Anticommuting sets for the transverse-field Ising model on an infinite decorated chain of three sites per cell

Each site has a spin ½ with Pauli matrices X, Y, Z, and a string is a product of these. H is the sum of h over all shifts of the site numbers by multiples of 3. Enclose the ground-state energy per cell, e₀, for
  (a) h = −Z₁Z₃ − Z₁Z₄ − Z₂Z₃ − 4X₁ − X₂ − X₃
  (b) h = Z₁Z₃ + Z₁Z₄ + 3Z₂Z₃ − 2X₁ − 2X₂ − X₃
  (c) h = 4Z₁Z₃ + Z₁Z₄ + 2Z₂Z₃ − 4X₁ − 4X₂ − 5X₃

Bounds are rounded outwards (lower ones down, upper ones up). Percentages come from the rounded numbers as printed.

(a) Giving each term its own lowest eigenvalue, e₀ ≥ −9. After averaging the state over shifts, a string and its shifts have the same mean. These terms anticommute:
  Z₁Z₃ with X₁, X₃
  Z₁Z₄ with X₁, X₄
  Z₂Z₃ with X₂, X₃
A sum Σ aP of mutually anticommuting strings squares to Σ a², so it is at least −√(Σ a²). Splitting the terms into such groups,
  −4X₁ − Z₁Z₄ ≥ −√(16 + 1) = −√17
  −X₂ − Z₂Z₃ ≥ −√(1 + 1) = −√2
  −X₃ − Z₁Z₃ ≥ −√(1 + 1) = −√2
and e₀ ≥ −2√2 − √17 ≥ −6.9516.

Putting a = ⟨P⟩ gives Σ⟨P⟩² ≤ 1 on any such set. These inequalities can be added with weights, even where the sets overlap. The weighted sets
  2 × {Z₁Z₃, X₁}
  1 × {Z₂Z₃, X₂}
  1 × {Z₂Z₃, X₃}
  2 × {Z₁Z₄, X₁}
add up to 2⟨Z₁Z₃⟩² + 2⟨Z₁Z₄⟩² + 2⟨Z₂Z₃⟩² + 4⟨X₁⟩² + ⟨X₂⟩² + ⟨X₃⟩² ≤ 6. By Cauchy–Schwarz, with each squared coupling divided by its coefficient in that sum,
  ⟨h⟩² ≤ 6·(1/2 + 1/2 + 1/2 + 16/4 + 1 + 1) = 45,
so e₀ ≥ −3√5 ≥ −6.7083.

For an upper bound, take the state (unnormalized, with Z = 1 on ↑), repeated every three sites:
  6|↑↑↑⟩ + 3|↑↑↓⟩ + 4|↑↓↑⟩ + 5|↑↓↓⟩ + 5|↓↑↑⟩ + 4|↓↑↓⟩ + 3|↓↓↑⟩ + 6|↓↓↓⟩ on sites 1, 2 and 3, with ⟨X₁⟩ = 42/43, ⟨Z₁⟩ = 0, ⟨X₂⟩ = 39/43, ⟨X₃⟩ = 38/43, ⟨Z₁Z₃⟩ = 9/43, ⟨Z₂Z₃⟩ = 18/43
A term's mean is the product of its parts' means in the blocks. This gives ⟨h⟩ = −9/43 − 18/43 − 4·(42/43) − 39/43 − 38/43 = −272/43 ≤ −6.3255.

Hence −6.7083 ≤ e₀ ≤ −6.3255, a gap of 6.1% of the trial energy's depth below the spectrum's mean (at 0). A ring of 12 sites gives −6.407 (uncertified).

(b) Term by term, e₀ ≥ −10. Grouping the terms,
  −2X₁ + Z₁Z₄ ≥ −√(4 + 1) = −√5
  −2X₂ + 3Z₂Z₃ ≥ −√(4 + 9) = −√13
  −X₃ + Z₁Z₃ ≥ −√(1 + 1) = −√2
and e₀ ≥ −√2 − √5 − √13 ≥ −7.2559.

The weighted sets
  1 × {Z₁Z₃, X₁}
  2 × {Z₂Z₃, X₂}
  1 × {Z₂Z₃, X₃}
  1 × {Z₁Z₄, X₁}
add up to ⟨Z₁Z₃⟩² + ⟨Z₁Z₄⟩² + 3⟨Z₂Z₃⟩² + 2⟨X₁⟩² + 2⟨X₂⟩² + ⟨X₃⟩² ≤ 5. By Cauchy–Schwarz,
  ⟨h⟩² ≤ 5·(1 + 1 + 9/3 + 4/2 + 4/2 + 1) = 50,
so e₀ ≥ −5√2 ≥ −7.0711.

For an upper bound, take these blocks side by side, repeated every six sites:
  2|↑↑⟩ + 2|↑↓⟩ + 6|↓↑⟩ + |↓↓⟩ on sites 2 and 3, with ⟨X₂⟩ = 28/45, ⟨X₃⟩ = 4/9, ⟨Z₃⟩ = 7/9, ⟨Z₂Z₃⟩ = −7/9
  2|↑↑⟩ + 5|↑↓⟩ + |↓↑⟩ + 2|↓↓⟩ on sites 4 and 7, with ⟨X₄⟩ = ⟨Z₄⟩ = ⟨X₇⟩ = 12/17, ⟨Z₇⟩ = −12/17, ⟨Z₄Z₇⟩ = −9/17
  |↑↑⟩ + 6|↑↓⟩ + 2|↓↑⟩ + 2|↓↓⟩ on sites 5 and 6, with ⟨X₅⟩ = 28/45, ⟨X₆⟩ = 4/9, ⟨Z₆⟩ = ⟨Z₅Z₆⟩ = −7/9
The terms of h and of its shift by 3 give e₀ ≤ [(−12/17)·(7/9) + (−12/17)·(12/17) + 3·(−7/9) − 2·(12/17) − 2·(28/45) − 4/9 + (12/17)·(−7/9) − 9/17 + 3·(−7/9) − 2·(12/17) − 2·(28/45) − 4/9]/2 ≤ −6.4968.

Hence −7.0711 ≤ e₀ ≤ −6.4968, a gap of 8.8% of the trial energy's depth below the spectrum's mean (at 0). A ring of 12 sites gives −6.611.

(c) Term by term, e₀ ≥ −20. Grouping the terms,
  −4X₁ + Z₁Z₄ ≥ −√(16 + 1) = −√17
  −4X₂ + 2Z₂Z₃ ≥ −√(16 + 4) = −2√5
  −5X₃ + 4Z₁Z₃ ≥ −√(25 + 16) = −√41
and e₀ ≥ −2√5 − √17 − √41 ≥ −14.9984.

The weighted sets
  2 × {Z₁Z₃, X₁}
  5 × {Z₁Z₃, X₃}
  4 × {Z₂Z₃, X₂}
  2 × {Z₁Z₄, X₁}
add up to 7⟨Z₁Z₃⟩² + 2⟨Z₁Z₄⟩² + 4⟨Z₂Z₃⟩² + 4⟨X₁⟩² + 4⟨X₂⟩² + 5⟨X₃⟩² ≤ 13. By Cauchy–Schwarz,
  ⟨h⟩² ≤ 13·(16/7 + 1/2 + 4/4 + 16/4 + 16/4 + 25/5) = 3055/14,
so e₀ ≥ −14.7721.

For an upper bound, take the state, repeated every three sites:
  3|↑↑↑⟩ + 6|↑↑↓⟩ + 4|↑↓↑⟩ + 5|↑↓↓⟩ + 5|↓↑↑⟩ + 4|↓↑↓⟩ + 6|↓↓↑⟩ + 3|↓↓↓⟩ on sites 1, 2 and 3, with ⟨X₁⟩ = 39/43, ⟨Z₁⟩ = 0, ⟨X₂⟩ = 42/43, ⟨X₃⟩ = 38/43, ⟨Z₁Z₃⟩ = −18/43, ⟨Z₂Z₃⟩ = −9/43
This gives ⟨h⟩ = 4·(−18/43) + 2·(−9/43) − 4·(39/43) − 4·(42/43) − 5·(38/43) = −604/43 ≤ −14.0465.

Hence −14.7721 ≤ e₀ ≤ −14.0465, a gap of 5.2% of the trial energy's depth below the spectrum's mean (at 0). A ring of 12 sites gives −14.170.